Anisotropic two-mode Rabi model with a cross-Kerr term: bounds on ⟨b†b⟩

A doublet (σz = ±1, σ₊ = σ₋† = |↑⟩⟨↓|) couples to untruncated oscillators a and b. In units of a's quantum,
H = a†a + b†b + σz + 0.05a†a b†b + 0.25(abσ₊ + a†b†σ₋) + 0.1(a†b†σ₊ + abσ₋).
Enclose ⟨b†b⟩ in the lowest of the states that H connects to |0,1,↓⟩ (no quanta in a, one in b).

Bounds, which may include a small safety margin, are rounded outwards (lower ones down, upper ones up), and pivots are rounded down. Widths come from the printed numbers.

abσ₊ annihilates |0,1,↓⟩, and a†b†σ₊ and a†b†σ₋ alternately generate |0,1,↓⟩, |1,2,↑⟩, |2,3,↓⟩, |3,4,↑⟩, |4,5,↓⟩, …. In this chain d(n) = ⟨n|H|n⟩ and β(n) = ⟨n−1|H|n⟩², counting sites from 0.
|2j,2j+1,↓⟩: d(2j) = 2j + (2j+1) − 1 + 0.05(2j)(2j+1) = 0.2j² + 4.1j, β(2j) = 0.0625(2j+1)(2j).
|2j+1,2j+2,↑⟩: d(2j+1) = (2j+1) + (2j+2) + 1 + 0.05(2j+1)(2j+2) = 0.2j² + 4.3j + 4.1, β(2j+1) = 0.01(2j+2)(2j+1).
Thus d = 0, 4.1, 4.3, 8.6, 9, 13.5, 14.1, 18.8, … and β = 0, 0.02, 0.375, 0.12, 1.25, 0.3, 2.625, 0.56, ….

The lowest state is a trial state for H + εb†b, whose lowest level therefore obeys E(ε) ≤ E(0) + ε⟨b†b⟩. So E(0) is needed from above, and E(±ε) from below. The state ψ = (100, −4, 1) has Σψ² = 10017 and Σdψ² = 65.6 + 4.3 = 69.9, and the links subtract 2(400√0.02 + 4√0.375) ≥ 118, so ⟨H⟩ ≤ (69.9 − 118)/10017 ≤ −0.0048. Its own value of b†b, (10000 + 32 + 3)/10017 ≈ 1.00, is no bound.

For ε = 0.05, d(2j) = 0.2j² + 4.2j + 0.05 and d(2j+1) = 0.2j² + 4.4j + 4.2. For any weight q > 0, a link can lower the energy by at most qψ(n)² + (β/q)ψ(n−1)², by a completed square. So H ≥ diag R, with R(n) = d(n) − q(n) − β(n+1)/q(n+1) and q(0) = 0. The weights q(2j) = 1.25(2j+1) and q(2j+1) = 1.25(2j+2) give, for n ≥ 1,
R(2j) = 0.2j² + 4.2j + 0.05 − 1.25(2j+1) − 0.008(2j+1) = 0.2j² + 1.684j − 1.208,
R(2j+1) = 0.2j² + 4.4j + 4.2 − 1.25(2j+2) − 0.05(2j+2) = 0.2j² + 1.8j + 1.6.
Beyond site 3, R(n) ≥ R(4) = 2.96 ≥ x = 0.0449, so there the pivots of H − x, eliminated inwards by p(n) = d(n) − x − β(n+1)/p(n+1), are at least q(n). From q(4) = 6.25, rounding down:
p(3): 8.7551 − 1.25/6.25 → 8.5551
p(2): 4.4051 − 0.12/8.5551 → 4.391
p(1): 4.1551 − 0.375/4.391 → 4.0696
p(0): 0.0051 − 0.02/4.0696 → 0.0001
All are positive, so E(0.05) ≥ 0.0449.

For ε = −0.05, d(2j) = 0.2j² + 4j − 0.05 and d(2j+1) = 0.2j² + 4.2j + 4. The same q gives R(2j) = 0.2j² + 1.484j − 1.308 and R(2j+1) = 0.2j² + 1.6j + 1.4. Beyond site 3, R(n) ≥ R(4) = 2.46 ≥ x = −0.0552, and from q(4) = 6.25:
p(3): 8.4552 − 1.25/6.25 → 8.2552
p(2): 4.2052 − 0.12/8.2552 → 4.1906
p(1): 4.0552 − 0.375/4.1906 → 3.9657
p(0): 0.0052 − 0.02/3.9657 → 0.0001
So E(−0.05) ≥ −0.0552.

Hence ⟨b†b⟩ ≥ (0.0449 + 0.0048)/0.05 = 0.994 (which is trivial) and ⟨b†b⟩ ≤ (−0.0048 + 0.0552)/0.05 = 1.008. With more digits in the energies, and ⟨b†b⟩ ≈ 1.00 as the scale:
last site kept | ε | lower | upper | width/⟨b†b⟩
1 | ±0.1 | 0.9999 | 1.0025 | 0.0026
1 | ±0.01 | 0.989 | 1.014 | 0.025
1 | ±0.001 | 0.87 | 1.13 | 0.26
3 | ±0.1 | 1.001253 | 1.001325 | 7.2e-5
3 | ±0.01 | 1.0012836 | 1.0012925 | 8.9e-6
3 | ±0.001 | 1.001279 | 1.001297 | 1.8e-5
5 | ±0.1 | 1.001253 | 1.001325 | 7.2e-5
5 | ±0.01 | 1.0012845 | 1.0012917 | 7.2e-6
5 | ±0.001 | 1.00128770 | 1.00128850 | 8.0e-7

The curvature −E″(0) ≈ 7.1e-4 adds about 7.1e-4|ε| to the width at small ε, while errors in the energies are divided by |ε|. From the row with last site 5 and ε = ±0.001, 1.00128770 ≤ ⟨b†b⟩ ≤ 1.00128850.